Is there a gap in a qutrit chain with the moves 100 ↔ 110 and 101 ↔ 112 ↔ 202?

Each site of an infinite chain has the states |0⟩, |1⟩, |2⟩, and H = Σhᵢ, where hᵢ acts on 3 consecutive sites as P₁ + P₂, with orthogonal projectors on
P₁: 3|100⟩ − |110⟩
P₂: |101⟩ − |112⟩ − |202⟩
Bound Δ, the infimum of the positive spectrum over all finite defects and domain walls between zero-energy states.

All bounds are rounded outwards (lower ones down, upper ones up). The percentage width comes from the printed bounds, as does the percentage after “at least”, which is rounded down.

Up to period 3, the repeating patterns on which no term acts are 0, 1, 2, 12, 002, 012, 021 and 122.

Upper bounds. H maps a finite defect in such patterns only to other shapes and positions of it, and any positive level among these is at least Δ (z is the Bloch phase per step, tried at ±1). A search of hundreds of defects for low levels gave these examples:
- …000 100 222… and …000 110 222… form a closed class, which stays in place. On it 10H = [[9,−3], [−3,1]]. Here there is 1 zero mode, and the next level is 1.
- …111 000… only hops, in steps of 1. On it 10H = 10 − 3z − 3z⁻¹. At z = 1 this is 2/5.
- …000 10 102102… belongs to a closed class of 18 shapes, which stays in place. Here there are 6 zero modes, and the next level is at most 0.2564.
- …111 200200… reaches more than 1000 shapes. Keeping 3, 10, 40, 200, 1000 of them, always adding the narrowest neighbour (widths up to 2, 4, 6, 8, 11), and minimizing ⟨H²⟩/⟨H⟩, which ignores zero modes, gives Δ ≤ 0.394, 0.294, 0.235, 0.199, 0.172.

On 4 sites, h₁+h₂ splits the strings on which it acts into connected classes:
0100 0110 (and 2 more with this spectrum): [[9,−3], [−3,1]]/10, eigenvalues 0, 1
0101 0112 0202 (and 4 more with this spectrum): [[1,−1,−1], [−1,1,1], [−1,1,1]]/3, eigenvalues 0 (×2), 1
1000 1100 1110: [[9,−3,0], [−3,10,−3], [0,−3,1]]/10, eigenvalues 0, 7/10, 13/10
1001 1101 1112 1202: [[27,−9,0,0], [−9,13,−10,−10], [0,−10,10,10], [0,−10,10,10]]/30, characteristic polynomial x²(30x² − 60x + 29), eigenvalues 0 (×2), (30 − √30)/30, (30 + √30)/30

On 5 sites, h₁+h₂+h₃ has these lowest classes:
01000 01100 01110 (and 2 more with this spectrum): [[9,−3,0], [−3,10,−3], [0,−3,1]]/10, eigenvalues 0, 7/10, 13/10
10000 11000 11100 11110: [[9,−3,0,0], [−3,10,−3,0], [0,−3,10,−3], [0,0,−3,1]]/10, characteristic polynomial x(x − 1)(50x² − 100x + 41), eigenvalues 0, (10 − 3√2)/10, 1, (10 + 3√2)/10
the 9 strings connected to 10001: characteristic polynomial x⁴(x − 1)(2700x⁴ − 10800x³ + 15267x² − 8934x + 1831), eigenvalues 0 (×4), 0.499, 0.693, 1, 1.31, …
10100 10110 11200 11210 20200 20210: [[37,−9,−10,0,−10,0], [−9,13,0,−10,0,−10], [−10,0,10,0,10,0], [0,−10,0,10,0,10], [−10,0,10,0,10,0], [0,−10,0,10,0,10]]/30, characteristic polynomial x³(x − 1)(3x² − 6x + 2), eigenvalues 0 (×3), (3 − √3)/3, 1, (3 + √3)/3
10101 10112 10202 11201 11212 20201 20212: [[2,−1,−1,−1,0,−1,0], [−1,2,1,0,−1,0,−1], [−1,1,1,0,0,0,0], [−1,0,0,1,0,1,0], [0,−1,0,0,1,0,1], [−1,0,0,1,0,1,0], [0,−1,0,0,1,0,1]]/3, characteristic polynomial x⁴(x − 1)(9x² − 18x + 7), eigenvalues 0 (×4), (3 − √2)/3, 1, (3 + √2)/3

A short certificate, checked exactly, is M = 0.05{h₂,h₃} + 0.95{h₃,h₄} + 0.693{h₁,h₃} + 0.307{h₂,h₄} + {h₁,h₄} + ΣᵢΣ_P aᵢ(P) Pᵢ ≥ 0, where h = ΣP:
projector | a₁, a₂, a₃, a₄ | 1 − Σa
P₁ | 0.001, 0.028, 0.7, 0.242 | 0.029
P₂ | 0.332, 0.15, 0.324, 0.165 | 0.029
The anticommutators have total weight 1 at each distance up to 3, as in H², and farther terms commute and have products ≥ 0. So the translates of M add up to at most H² − 0.029H, and Δ ≥ 0.029.

Lower bounds. Let εₘ be the least nonzero level of m consecutive terms with open ends. Terms more than 2 apart commute, so their products are ≥ 0, and ‖h‖ ≤ 1. Squaring the block and adding its translates, as Knabe did, then gives Δ ≥ (mεₘ − 2²)/(m − 2), which no length below makes positive. More flexibly, a semidefinite program makes Σᵢⱼhᵢhⱼ/(m − |i − j|) − γΣhᵢ/m + Y⊗1 − 1⊗Y ≥ 0 on the block, where Y acts on the excited states of m − 1 terms, within each class of strings that they connect. Over all translates Y cancels and only distant products are missing, so H² ≥ γH and Δ ≥ γ.
m | largest matrix | εₘ ≥ | in the class of | unknowns in Y | γ | seconds
3 | 9 | 0.4226 | 10100 | 14 | 0.0298 | 0.2
4 | 12 | 0.3784 | 101000 | 81 | 0.0365 | 0.6
5 | 33 | 0.2563 | 1000100 | 408 | 0.0467 | 2
6 | 42 | 0.2415 | 10001000 | 2101 | 0.0657 | 11

What mattered at m = 5. Each version of that inequality is limited by a worst block state (uncertified), whose products at distance 0, 1, … add up to about the best γ, in units of its energy. With Y = 0 it has 21, <1, 50, ≈0, 29% of its energy on successive terms, whereas Y forces equal shares.
version | % of its energy in the leading parts of h | products by distance | γ
Y = 0 | P₂: 71, P₁: 29 | 1.000, −0.008, −1.231, 0.006, 0.0001 | none
no products beyond distance 2 | P₂: 97, P₁: 3 | 1.0000, −0.0453, −0.9174 | 0.0372
full | P₂: 99, P₁: 1 | 1.0000, −0.0248, −0.9285, ≈0, 0.0001 | 0.0467

So 0.0657 ≤ Δ ≤ 0.172, a width of 62% of the upper bound. The level ε₆ exceeds Δ by at least 40%.